A moment bootstrap for the Hubbard model with exchange on the orthogonal-dimer chain at n = 1

Spin-½ electrons move on an infinite one-dimensional lattice with sites A, B, C and D in each cell. Each cell's bonds, with the far end's cell offset in brackets, are of three types:
  α (sides): A–B, A–C, B–D, C–D, with t = 1, J = −0.4
  β (dimers): B–C, with t = 1.5, J = −0.9
  γ (dimers): D–A(1), with t = 1.5, J = −0.9
Each site has three bonds.

  H = Σ_bonds [−t T_ij + J S_i·S_j] + Σ_sites U d_i,

with T_ij = Σ_σ (c†_iσ c_jσ + h.c.), n_i = n_i↑ + n_i↓, d_i = n_i↑ n_i↓ and S_i the spin at i. Here U = 8. There is n = 1 electron per site, and e is the ground-state energy per site. Which families of operators raise the lower bound on e most?

Bounds on e are rounded outwards (lower ones down, upper ones up). Gaps and percentages come from the rounded bounds.

For any operators O_a, the matrix ⟨O_a† O_b⟩ is positive semidefinite. The expectation values (moments) of a ground state averaged over the symmetries of H obey this. So the least energy of all symmetric moments that do, and that have the given density, is a lower bound, which a sum of squares certifies. Sites are named by position, so B1 is site B of cell 1. The equations of motion
  [c↑(A1), H] = −1.5 c↑(D0) + 8 n↓(A1) c↑(A1) − [c↑(B1) + c↑(C1)] − 0.45(S(D0)·σ c(A1))↑ − 0.2([S(B1) + S(C1)]·σ c(A1))↑,
  [c↑(B0), H] = −[c↑(A0) + c↑(D0)] + 8 n↓(B0) c↑(B0) − 1.5 c↑(C0) − 0.2([S(A0) + S(D0)]·σ c(B0))↑ − 0.45(S(C0)·σ c(B0))↑
suggest which O to try, with σ the Pauli matrices.

Positive density matrices on single bonds, kept throughout, give e ≥ −1.5642. At that optimum the amplitudes g = ⟨c†_i↑ c_j↑⟩ around site A have Σg² = 3 × 0.4507² ≈ 0.609, above Pauli's limit ⟨n↑⟩(1 − ⟨n↑⟩) = 0.500 × 0.500 ≈ 0.250. Operators are taken from windows: those of radius 0 to 5, counted in bonds, around the site B0 hold 1, 4, 6, 10, 12 and 14 sites. Taking as O every c_i and c†_i in the largest window gives −0.9314. That optimum has Σg² = 2 × 0.217² + 0.269² ≈ 0.167. The site is empty, spin up, spin down or doubly occupied with probabilities 0.052, 0.448, 0.448 and 0.052, for which Cauchy–Schwarz allows 0.448(√0.052 + √0.052)² ≈ 0.093, so no state has these moments. Adding b_iσ = (2n_i,−σ − 1)c_iσ gives −0.6220. With windows of radius 0, 1, 2, 3 and 5 this bound is −1.5642, −0.7153, −0.6320, −0.6231 and −0.6220.

Upper bounds come from trial states. Uncorrelated sites, filled at random so as to minimize just the on-site terms, have energy 0. A Hartree–Fock state in a doubled cell (local spins up to 0.45, hardly any net spin) gives e ≤ −0.2931. Matrix-product states of bond dimension 16 and 40 give e ≤ −0.3417 and −0.3424. A gap is the distance from a lower bound to −0.3424, relative to the energy 0.3424 gained over the uncorrelated sites.

Each round now tries every remaining family and keeps the best. One-site operators fill the window of radius 3, and the others that of radius 2, which has 7 bonds. Here a pair i, j is a bond; l is two bonds from i; ñ_i = n_i − 1. Adjoints and all spin components are included. The 4-site ρ is the density matrix of the sites B0 C0 D0 A1. A ground state also has ⟨[H, O]⟩ = 0, which is tried for number-conserving O of low degree whose equation needs no new moments. Each entry is the rise of the rounded lower bound, in percent of the distance 0.2796 from −0.6220 to the upper bound, and 0 stands for anything under 0.05.
family | new moments at first | round 1 | round 2 | round 3 | round 4 | round 5 | round 6
{n_i, n_i², S_i, c†_i c_j} | 110 | 36.8 | 7.3 | 2.6 | 0.5 | 0.3 | 0.1
{c_i c_i, c_i c_j} | 40 | 46.6 | 5.5 | 0.1 | 0 | 0 | 0
ñ_i c_j | 106 | 28.3 | 5.7 | 4.3 | 1.4 | 1.0 | kept
S_i c_j | 117 | 67.0 | 11.2 | kept | kept | kept | kept
c†_i c_j c_j | 108 | 29.0 | 4.2 | 3.8 | 1.0 | 1.0 | 0.8
S_i S_j | 16 | 0 | 0 | 0 | 0 | 0 | 0
S_i b_j | 117 | 60.6 | 9.3 | 9.4 | kept | kept | kept
ñ_i c_l | 84 | 0.3 | 0.6 | 0.9 | 0.5 | 0.3 | 0.5
S_i c_l | 89 | 2.8 | 1.7 | 2.3 | 2.8 | kept | kept
4-site ρ | 486 | 67.9 | kept | kept | kept | kept | kept
⟨[H, O]⟩ = 0 | 0 | no equations | 0.7 | 0.8 | 0.8 | 0.3 | 0.3
Once 4-site ρ is in, the gain from ⟨[H, O]⟩ = 0 grows from 0% to 0.7%. Most of what S_i c_j offered in round 1 is also supplied by 4-site ρ. Most of what S_i b_j offered in round 1 is also supplied by 4-site ρ.

In the ladder each row adds to those above it. The last columns are some uncertified means at one optimum. Sums and limits use their unrounded values.
added | moments | largest matrix | seconds for this solve alone | lower bound | gap | d_i on A and D | d_i on B and C | T_ij on α | T_ij on β | T_ij on γ | Σg² | its Cauchy–Schwarz limit
bonds only | 30 | 4 | <0.1 | −1.5642 | 357% | 0.142 | 0.142 | 1.803 | 1.803 | 1.803 | 0.609 | 0.203
c_i | 48 | 14 | <0.1 | −0.9314 | 172% | 0.052 | 0.052 | 0.868 | 0.864 | 1.076 | 0.167 | 0.093
b_i | 92 | 28 | <0.1 | −0.6220 | 82% | 0.060 | 0.059 | 0.564 | 0.640 | 0.865 | 0.087 | 0.105
4-site ρ | 578 | 36 | 1 | −0.4321 | 26% | 0.083 | 0.063 | 0.598 | 0.541 | 0.995 | 0.107 | 0.140
S_i c_j | 668 | 42 | 1 | −0.4008 | 17% | 0.082 | 0.064 | 0.515 | 0.650 | 1.027 | 0.099 | 0.135
S_i b_j | 785 | 56 | 2 | −0.3745 | 9.4% | 0.084 | 0.063 | 0.472 | 0.656 | 1.057 | 0.098 | 0.135
S_i c_l | 891 | 66 | 2 | −0.3667 | 7.1% | 0.083 | 0.063 | 0.447 | 0.748 | 1.031 | 0.091 | 0.130
ñ_i c_j | 1017 | 80 | 2 | −0.3638 | 6.3% | 0.081 | 0.063 | 0.453 | 0.722 | 1.017 | 0.090 | 0.130
c†_i c_j c_j | 1155 | 94 | 2 | −0.3615 | 5.6% | 0.080 | 0.062 | 0.450 | 0.714 | 1.016 | 0.090 | 0.129
all the others at once | 1375 | 104 | 2 | −0.3592 | 4.9% | 0.081 | 0.061 | 0.439 | 0.750 | 1.028 | 0.090 | 0.129
A spin with three neighbours has Σ_j S_i·S_j ≥ −1.25. In the row 'bonds only', site A holds a spin with probability 0.716, which allows −0.895, yet the sum is −1.612. The later rows respect this to 0.01 at that site.

From the bound −0.3615 after round 6, leaving out b_i costs 0.0613; c_i costs 0.0600; S_i c_j costs 0.0272; S_i b_j costs 0.0138; 4-site ρ costs 0.0084; S_i c_l costs 0.0066; ñ_i c_j costs 0.0025; c†_i c_j c_j costs 0.0023.

The gap 0.0168 of the best bound splits among the terms of H by the difference of their uncertified means:
term | coefficient per site | mean in the bound | in the best trial state | part of the gap
d_i on A and D | 4 | 0.08144 | 0.09113 | 0.0388
d_i on B and C | 4 | 0.06110 | 0.05830 | −0.0112
T_ij on α bonds | −1 | 0.43858 | 0.27773 | 0.1609
S_i·S_j on α bonds | −0.4 | −0.08373 | −0.00415 | −0.0318
T_ij on β bonds | −0.375 | 0.75032 | 1.25067 | −0.1876
S_i·S_j on β bonds | −0.225 | −0.23208 | −0.60847 | 0.0847
T_ij on γ bonds | −0.375 | 1.02832 | 1.24850 | −0.0826
S_i·S_j on γ bonds | −0.225 | −0.40250 | −0.60530 | 0.0456

Result: −0.3592 ≤ e ≤ −0.3424, a gap of 4.9%. The best mean-field energy found, −0.2931, is too high by 0.0493 to 0.0661.